Lehmann's bounds on four ¹A′ levels of LiHeH⁴⁺ (isosceles triangle with apex angle 90°, R = 0.8 bohr)

Two electrons move in the continuum around fixed nuclei: He and H are each a distance R from Li, at an angle of 90°, where R = 0.8. In atomic units Ĥ = h₁ + h₂ + 1/r₁₂, with h = −∇²/2 − 2/r_He − 3/r_Li − 1/r_H. Energies omit the nuclear repulsion, 3/0.8 + 6/0.8 + 2/1.131 ≈ 13.018. The point group is Cs, with He at (0.55, 0, 0), Li at (−0.23, −0.19, 0) and H at (−0.42, 0.58, 0). In the sector ¹A′ (totally symmetric), the levels are E₀ ≤ E₁ ≤ …, with each multiplet counted once. Enclose the lowest few together.

Energy bounds are rounded outwards (lower ones and ρ down, upper ones up), and certified gaps are rounded up. Heights above E₀ and their percentages come from the printed bounds.

The states of h below −1.4 are counted by the eigenvalues above 1 of its Birman–Schwinger kernel. Expanding that in 1518 Sturmians, with a bound on the rest, shows that eigenvalue number 15 is at most 0.922, so there are only 14: 10×a′ + 4×a″. Gaussian orbitals |i⟩ approximate those, and 7×a′ + 3×a″ more allow for correlation. Bounds on their residuals prove h ≥ Σ eᵢ|i⟩⟨i| − 1.4(1 − P), where P projects on all 24. These are the main ones used below, with their radius about the centre of charge, their mean inverse distance from each kind of centre (which shows where they sit) and their e:

orbital | √⟨r²⟩ | ⟨1/r_He⟩ | ⟨1/r_Li⟩ | ⟨1/r_H⟩ | e
1a′ | 0.577 | 1.54 | 2.90 | 1.27 | −8.439
2a′ | 0.897 | 2.11 | 1.49 | 0.94 | −4.947
3a′ | 1.08 | 0.95 | 1.20 | 1.59 | −4.017
4a′ | 1.6 | 0.74 | 0.99 | 0.70 | −2.998
5a′ | 1.9 | 0.78 | 0.69 | 0.70 | −2.152
6a′ | 1.8 | 0.74 | 0.72 | 0.73 | −2.112
7a′ | 2.1 | 0.71 | 0.64 | 0.54 | −2.002

Without repulsion a configuration has its bare energy, the sum of its e. A state with an electron outside P is only known to lie above −8.439 − 1.4 = −9.839, a ceiling on every bound from these orbitals. Bazley's projection restores part of the repulsion: by Cauchy–Schwarz, 1/r₁₂ is at least the operator that is (Q r₁₂ Q)⁻¹ on a set Q of configurations and 0 elsewhere, so that replacement lowers every level.

Alone in Q, a configuration is lifted by 1/⟨r₁₂⟩, which is less than its true ⟨1/r₁₂⟩, while the others stay at their bare energies. The lowest few are:

sector | configuration | bare | ⟨r₁₂⟩ | bare + 1/⟨r₁₂⟩ | ⟨1/r₁₂⟩
¹A′ | (1a′)² | −8.439 − 8.439 = −16.878 | 0.7137 | −15.48 | 1.88
¹A′ | 1a′ 2a′ | −8.439 − 4.947 = −13.386 | 0.8787 | −12.25 | 1.56
¹A′ | 1a′ 3a′ | −8.439 − 4.017 = −12.456 | 1.061 | −11.51 | 1.25
¹A′ | 1a′ 4a′ | −8.439 − 2.998 = −11.437 | 1.502 | −10.77 | 0.932
¹A′ | 1a′ 5a′ | −8.439 − 2.152 = −10.591 | 1.851 | −10.05 | 0.694
¹A′ | 1a′ 6a′ | −8.439 − 2.112 = −10.551 | 1.750 | −9.98 | 0.723
¹A′ | 1a′ 7a′ | −8.439 − 2.002 = −10.441 | 2.052 | −9.95 | 0.640

That projection supplies a ρ ≤ Eₙ. Take the lowest n Ritz functions ψ of K correlated Gaussians, with upper bounds λ and residuals r = (Ĥ − λ)ψ. If their matrix of (Ĥ − x)(Ĥ − ρ) has k negative eigenvalues, then at least k levels lie between x and ρ, so Eₙ₋ₖ > x. That is Lehmann's bound. Even with half its kinetic energy, h is certified to stay above −13.2. So with T the electrons' kinetic energy and any s > 0, Ĥ + c ≥ (T + s)/2 for c = 26.4 + s/2. Dividing the product by Ĥ + c gives a weighted bound, in which (ρ + c)μ takes the place of ‖r‖² when x is near λ, for a certified μ ≥ 2⟨r|(T + s)⁻¹|r⟩. For comparison, "one by one" estimates the gap from applying that to single functions from the top down, each taking as its ρ the better of the result for the level above and Bazley's bound on it.

¹A′ has 17·18/2 (a′⊗a′) + 7·8/2 (a″⊗a″) = 181 configurations. With Q made from the lowest orbitals:

orbitals | size of Q | E₀ ≥ | E₁ ≥ | E₂ ≥ | E₃ ≥ | E₄ ≥
1 | 1 | −15.477 | −13.386 | −12.456 | −11.437 | −10.591
2 | 3 | −15.442 | −12.456 | −12.217 | −11.437 | −10.591
3 | 6 | −15.426 | −12.216 | −11.500 | −11.437 | −10.591
4 | 7 | −15.420 | −12.216 | −11.499 | −11.437 | −10.591
6 | 16 | −15.384 | −12.198 | −11.494 | −10.731 | −10.551
9 | 31 | −15.379 | −12.168 | −11.487 | −10.727 | −10.346
14 | 65 | −15.365 | −12.166 | −11.455 | −10.701 | −10.041
19 | 112 | −15.346 | −12.086 | −11.433 | −10.695 | −10.000
24 | 181 | −15.239 | −12.029 | −11.360 | −10.626 | −9.985

Take n = 4, ρ = −9.985, s = 5 and c = 28.9. In brackets is each Ritz value's gap to its weighted lower bound, with both rounded outwards:

K | λ₀ | λ₁ | λ₂ | λ₃ | seconds
8 | −14.896 (8.560) | −11.653 (8.866) | −10.548 (5.915) | −10.291 (5.671) | 0.2
16 | −15.042 (0.956) | −11.777 (3.687) | −11.115 (3.941) | −10.491 (3.821) | 0.5
32 | −15.104 (0.210) | −11.891 (1.017) | −11.247 (1.532) | −10.557 (1.529) | 1.0
64 | −15.122 (0.046) | −11.931 (0.186) | −11.292 (0.352) | −10.580 (0.500) | 2.7
128 | −15.1266 (0.0077) | −11.939 (0.035) | −11.302 (0.065) | −10.588 (0.103) | 8.5
256 | −15.1273 (0.0014) | −11.9403 (0.0057) | −11.303 (0.012) | −10.589 (0.020) | 31

At K = 256, the certified gaps compare with the estimates from the matrix's diagonal alone:

level | ‖r‖²/(ρ − λ) | unweighted gap | μ(ρ + c)/(ρ − λ) | weighted gap | one by one
E₀ | 2.24/5.1423 ≈ 0.44 | 0.49 | 0.000356·18.915/5.1423 ≈ 0.0013 | 0.0014 | 0.0019
E₁ | 2.55/1.9553 ≈ 1.3 | 1.5 | 0.000578·18.915/1.9553 ≈ 0.0056 | 0.0057 | 0.016
E₂ | 2.29/1.318 ≈ 1.7 | 1.9 | 0.000754·18.915/1.318 ≈ 0.011 | 0.012 | 0.020
E₃ | 1.59/0.604 ≈ 2.6 | 2.3 | 0.000589·18.915/0.604 ≈ 0.018 | 0.020 | 0.018

level | leading configurations (uncertified) | best enclosure | height above E₀
E₀ | (1a′)² 98% | [−15.1287, −15.1273] | —
E₁ | 1a′ 2a′ 95% | [−11.9460, −11.9403] | [3.1813, 3.1884] (±0.11%)
E₂ | 1a′ 3a′ 95% | [−11.315, −11.303] | [3.8123, 3.8257] (±0.18%)
E₃ | 1a′ 4a′ 94% | [−10.609, −10.589] | [4.5183, 4.5397] (±0.24%)